Thermal correlation of the spin-½ Ising antiferromagnet in a tilted field on the hyperkagome lattice at T = 5

The infinite hyperkagome lattice has sites A to F in each cell (x,y,z). The bonds are A–B(1,0,0), A–C, A–D, A–F(0,0,−1), B–C, B–E, B–F(−1,0,−1), C–D, C–E, D–E(0,−1,0), D–F, E–F(0,1,0) and their translates, where a bare letter means cell 0. Each site has Pauli matrices X, Y, Z, and H is the sum of ZᵢZⱼ over bonds and −Xᵢ − Zᵢ over sites. Bound ⟨Z₁Z₂⟩, where spin 1 is on A and spin 2 is on B(1,0,0), in any equilibrium state at temperature T = 5 that has all of H's symmetries.

Bounds are rounded outwards (lower ones down, upper ones up), unless marked "about". Gaps come from the printed numbers.

In equilibrium no local operator a can lower the free energy, which gives the energy–entropy balance ⟨a†[H,a]⟩/T ≥ ⟨a†a⟩ ln(⟨a†a⟩/⟨aa†⟩). The right side is convex, and so at least its tangent (1 + t)⟨a†a⟩ − c⟨aa†⟩ whenever c ≥ eᵗ.

Number the nearby sites 3 = C, 4 = D, 5 = F(0,0,−1), 6 = C(1,0,0), 7 = E(1,0,0). Then [H, X₁] = 2iY₁Z₂ + 2iY₁Z₃ + 2iY₁Z₄ + 2iY₁Z₅ − 2iY₁ and [H, Z₁] = 2iY₁, and so on. Symmetry, with complex conjugation, reduces the averages needed below to m₁ = ⟨Z₁Z₂⟩, m₂ = ⟨Z₁⟩ and m₃ = ⟨X₁⟩. Each inequality is scaled to whole numbers.

For a lower bound:
The positive operator (1 + Z₂Z₅)(1 + Z₁Z₅) gives 1 + 3m₁ ≥ 0.
So m₁ ≥ −1/3.

For an upper bound:
a = X₂ has ⟨a†a⟩ = 1, ⟨aa†⟩ = 1 and ⟨a†[H,a]⟩ = −8m₁ + 2m₂, and with t = 0, c = 1 gives −4m₁ + m₂ ≥ 0.
a = X₂ − iY₂ has ⟨a†a⟩ = 2 + 2m₂, ⟨aa†⟩ = 2 − 2m₂ and ⟨a†[H,a]⟩ = 4 − 16m₁ − 12m₂ + 2m₃, and with t = 1/4, c = 9/7 gives 61 − 224m₁ − 523m₂ + 28m₃ ≥ 0.
Added with weights 500, 1, these make 61 − 2224m₁ − 23m₂ + 28m₃ ≥ 0. As no m exceeds 1 in size, m₁ ≤ 7/139, about 0.050.

Imposing this for every a on k connected sites, at 12 equally spaced t up to ±1.1, with stationarity and positive density matrices on k + 1 sites, is a semidefinite program. Gaps are relative to the size of the last interval's midpoint, −0.144.
k | shapes of k sites | unknown averages | m₁ ≥ | m₁ ≤ | gap | time
1 | 1 | 6 | −0.997 | 0.014 | 702% | 0.09 s
2 | 1 | 40 | −0.334 | −0.062 | 189% | 0.2 s
3 | 3 | 255 | −0.197 | −0.091 | 74% | 11 s

At k = 3, the range is [−0.334, 0.961] without the balance inequalities, [−0.297, −0.087] with only the negative t, [−0.200, −0.079] with only the positive t, and [−0.205, −0.090] with four t up to ±0.9. Leaving out stationarity gives [−0.200, −0.087]. At other temperatures, with the t spaced to suit, it is [−0.051, −0.040] at T = 20, [−0.104, −0.065] at T = 10, [−0.279, −0.108] at T = 5/2 and [−0.305, −0.117] at T = 5/4.